Random pinning in a harmonic nbo net: the zero-point energy

Atoms of mass 1 on the infinite nbo net (the face and edge centres of a cubic lattice, with square-planar bonds) have one displacement x each. A site has 4 neighbours. A bond costs ½K(x_i − x_j)², with K = 1, and each site has a tether 2x². Independently, with probability 3/4, each tether is removed.
Bound the quantum ground-state energy per atom, e, with ħ = 1.

Bounds and ranges, including those in percent, are rounded outwards (lower ends down, upper ends up). Gaps and other percentages come from the printed bounds.

Let ξ = 1 or 0 be the factor on a tether's stiffness, so that ξ_k = ⟨ξᵏ⟩ = 1/4 for every k ≥ 1. With D the force-constant matrix in mass-weighted coordinates, e = ½ tr √D per atom. This is 1.402756 to 1.402757 if every ξ = 1, and 0.961912 to 0.961960 if every ξ = 0. It is jointly concave in the ξ's and, as a trace norm, jointly convex in their square roots. By Jensen's inequality, the uniform crystal with ξ = 1/4 gives e ≤ 1.0933, and that with ξ = 1/16 = ⟨√ξ⟩² gives e ≥ 0.9972. Raising one ξ lowers D^(−1/2), and with it the slope of e in any other, so e is also concave in the probability. Two pure domains thus give e ≥ 1/4 × 1.402756 + 3/4 × 0.961912 ≥ 1.0721.

At most μ₀ = 1 mode per atom can have ω > 0. The moments μ_k = tr Dᵏ per atom are sums over closed walks on the atoms. Staying has the weight (4 + 4ξ)/m, and stepping along a bond −K/m. Using one tether j times brings a factor ξ_j:
μ₁ = 4 + 4ξ₁ = 5
μ₂ = 20 + 32ξ₁ + 16ξ₂ = 32
μ₃ = 112 + 240ξ₁ + 192ξ₂ + 64ξ₃ = 236
μ₄ = 668 + 1792ξ₁ + 1792ξ₂ + 128ξ₁² + 1024ξ₃ + 256ξ₄ = 1892

Now 2e sums ω over the modes, and μ_k sums ω²ᵏ. By Hölder's inequality, e ≤ ½√(μ₀μ₁) ≤ 1.1181 and e ≥ ½√(μ₁³/μ₂) ≥ 0.9882. Polynomials that are nonnegative for ω ≥ 0 and have no odd power beyond ω, summed over the modes, do better:
(ω − 1.5)²(ω − 3)²(ω² + 9ω + 24.75) = ω⁶ − 27ω⁴ + 379.6875ω² − 820.125ω + 501.1875 ≥ 0, so 1640.25e ≤ 501.1875μ₀ + 379.6875μ₁ − 27μ₂ + μ₃, or e ≤ 1.0801.
ω(ω − 2)²(ω − 3)²(31ω³ + 310ω² + 1111ω + 1500) = 31ω⁸ − 842ω⁶ + 8623ω⁴ − 50004ω² + 54000ω ≥ 0, so 108000e ≥ 50004μ₁ − 8623μ₂ + 842μ₃ − 31μ₄, or e ≥ 1.0568.

Such polynomials with n double roots need the moments up to μ_2n, and the best roots are Gauss nodes. The moments are exact, from an expansion in the fluctuations of ξ with the listed number of terms.
n | μ_2n/μ_(2n−1) | terms | e ≥ | e ≤ | gap/upper bound | seconds from n − 1 to n
2 | 8.02 | 26 | 1.0578 | 1.0788 | 1.9% | 0.003
3 | 8.74 | 98 | 1.0703 | 1.0754 | 0.47% | 0.004
4 | 9.12 | 340 | 1.07310 | 1.07479 | 0.16% | 0.005
5 | 9.34 | 1152 | 1.07402 | 1.07463 | 0.057% | 0.01
6 | 9.49 | 3866 | 1.074348 | 1.074586 | 0.022% | 0.03
8 | 9.69 | 42488 | 1.074526 | 1.074568 | 0.0039% | 0.5
10 | 9.84 | 455964 | 1.074557 | 1.074566 | 0.00084% | 5
In all, 1.074557 ≤ e ≤ 1.074566.

The random mixture lies 0.223% to 0.228% above two pure domains. At other probabilities, with n = 10:
probability | μ₁ | μ₂ | e ≥ | e ≤ | excess over domains
0.1 | 7.6 | 63.2 | 1.359624 | 1.359625 | 0.069% to 0.071%
0.25 | 7 | 56 | 1.294602 | 1.294603 | 0.158% to 0.160%
0.5 | 6 | 44 | 1.185279 | 1.185281 | 0.247% to 0.250%
0.9 | 4.4 | 24.8 | 1.007256 | 1.007297 | 0.120% to 0.130%